Sharing the kinetic energy among the terms of the potential −1/r^(3/2) − 1/r

In the continuum in three dimensions, H = −∇² + V(r) (ħ = 1, mass ½), with V(r) = −1/r^(3/2) − 1/r. Bound the lowest level E for ℓ = 1, ℓ = 3 and ℓ = 5 by splitting H into two one-term problems. Errors, in brackets, are relative to the binding energy.

Bounds are rounded outwards (lower ones down, upper ones up), and the scaled levels ε are rounded down. Errors come from the printed numbers.

Give each term a share x of T = −∇². The lowest level of a sum is at least the sum of the lowest levels, which by scaling are ε/x³ for −1/r^(3/2) and ε/x for −1/r. Each ε is the level for coefficients of unit size. It depends on λ, where the centrifugal term is (λ² − ¼)/r². For −1/r, ε = −1/(1 + 2λ)². Validated node counts bound ε from below in the other cases. The best shares make ⟨T⟩ equal in the pieces' own ground states. Next, λ²/r² can have its own shares y, so that a piece's kinetic part is proportional to x(−d²/dr² − 1/(4r²)) + yλ²/r², and its own λ is λ√(y/x). The best y make the pieces agree on ⟨1/r²⟩ too. Moments are uncertified, as is a piece's slack, which is its energy in the true state minus its lowest level. Errors are measured from the middle of the true level's interval.

For ℓ = 1, λ = 1.5, and the true level has −0.1414817 < E < −0.1414816, ⟨T⟩ ≈ 0.201 and ⟨1/r²⟩ ≈ 0.0693. With ε = −0.00265371 and −0.0625, equal shares give −0.02123 − 0.12500, or E ≥ −0.1463 (3.4%), and ⟨T⟩ ≈ 0.127 and 0.250. Shares 0.445 and 0.555 give −0.03011 − 0.11261, or E ≥ −0.1428 (0.93%), with ⟨T⟩ ≈ 0.203 and 0.203, and ⟨1/r²⟩ ≈ 0.0735 and 0.0676. With both kinds of share:
term | x | y | own λ | ε | level | ⟨1/r²⟩ | share of slack
−1/r^(3/2) | 0.31 | 0.482 | 1.8704 | −0.000884109 | −0.0296771 | 0.0694 | 68%
−1/r | 0.69 | 0.518 | 1.2997 | −0.0771892 | −0.1118684 | 0.0693 | 32%
This sums to E ≥ −0.141546 (0.045%), so y removes 95% of the error. The radial function r exp(−½r/b) has ⟨H⟩ ≈ 0.25/b² − 0.138473/b^(3/2) − 0.25/b. At b = 1.12 that is 0.199298 − 0.116826 − 0.223214, so E ≤ −0.14074 (0.52%). The radial function r exp(−½(r/b)^0.87) has ⟨H⟩ ≈ 0.11624947/b² − 0.07876891/b^(3/2) − 0.170105/b. At b = 0.761 that is 0.2007343 − 0.1186528 − 0.2235283, so E ≤ −0.141446 (0.025%).

For ℓ = 3, λ = 3.5, and the true level has −0.022836930 < E < −0.022836929, ⟨T⟩ ≈ 0.0273 and ⟨1/r²⟩ ≈ 0.00196. With ε = −0.000032362 and −0.015625, equal shares give −0.00026 − 0.03125, or E ≥ −0.0316 (38%), and ⟨T⟩ ≈ 0.00155 and 0.0625. Shares 0.244 and 0.756 give −0.0022277 − 0.0206680, or E ≥ −0.022896 (0.26%), with ⟨T⟩ ≈ 0.0274 and 0.0273, and ⟨1/r²⟩ ≈ 0.00203 and 0.00195. With both kinds of share:
term | x | y | own λ | ε | level | ⟨1/r²⟩
−1/r^(3/2) | 0.14 | 0.257 | 4.7421 | −0.00000604118 | −0.00220160 | 0.00195
−1/r | 0.86 | 0.743 | 3.2532 | −0.0177474 | −0.02063651 | 0.00197
This sums to E ≥ −0.0228382 (0.0056%), so y removes 98% of the error. The radial function r³ exp(−½(r/b)^0.94) has ⟨H⟩ ≈ 0.16683382/b² − 0.034355398/b^(3/2) − 0.10209018/b. At b = 2.47 that is 0.027345772 − 0.008850128 − 0.041332057, so E ≤ −0.02283641 (0.0023%).

For ℓ = 5, λ = 5.5, and the true level has −0.0088901732 < E < −0.0088901731, ⟨T⟩ ≈ 0.0100 and ⟨1/r²⟩ ≈ 0.000304. With ε = −0.00000262734 and −1/144, equal shares give −0.000021 − 0.013889, or E ≥ −0.01391 (56%), and ⟨T⟩ ≈ 0.000126 and 0.0278. Shares 0.167 and 0.833 give −0.0005641 − 0.0083367, or E ≥ −0.008901 (0.12%), with ⟨T⟩ ≈ 0.0101 and 0.0100, and ⟨1/r²⟩ ≈ 0.000315 and 0.000303. With both kinds of share:
term | x | y | own λ | ε | level | ⟨1/r²⟩
−1/r^(3/2) | 0.093 | 0.173 | 7.5014 | −0.000000449529 | −0.000558868 | 0.000306
−1/r | 0.907 | 0.827 | 5.2518 | −0.00755659 | −0.008331411 | 0.000304
This sums to E ≥ −0.00889028 (0.0012%), so y removes 99% of the error. The radial function r⁵ exp(−½(r/b)^0.96) has ⟨H⟩ ≈ 0.18605657/b² − 0.019928826/b^(3/2) − 0.0718856609/b. At b = 4.31 that is 0.0100159113 − 0.0022272338 − 0.0166788076, so E ≤ −0.008890130 (0.00049%).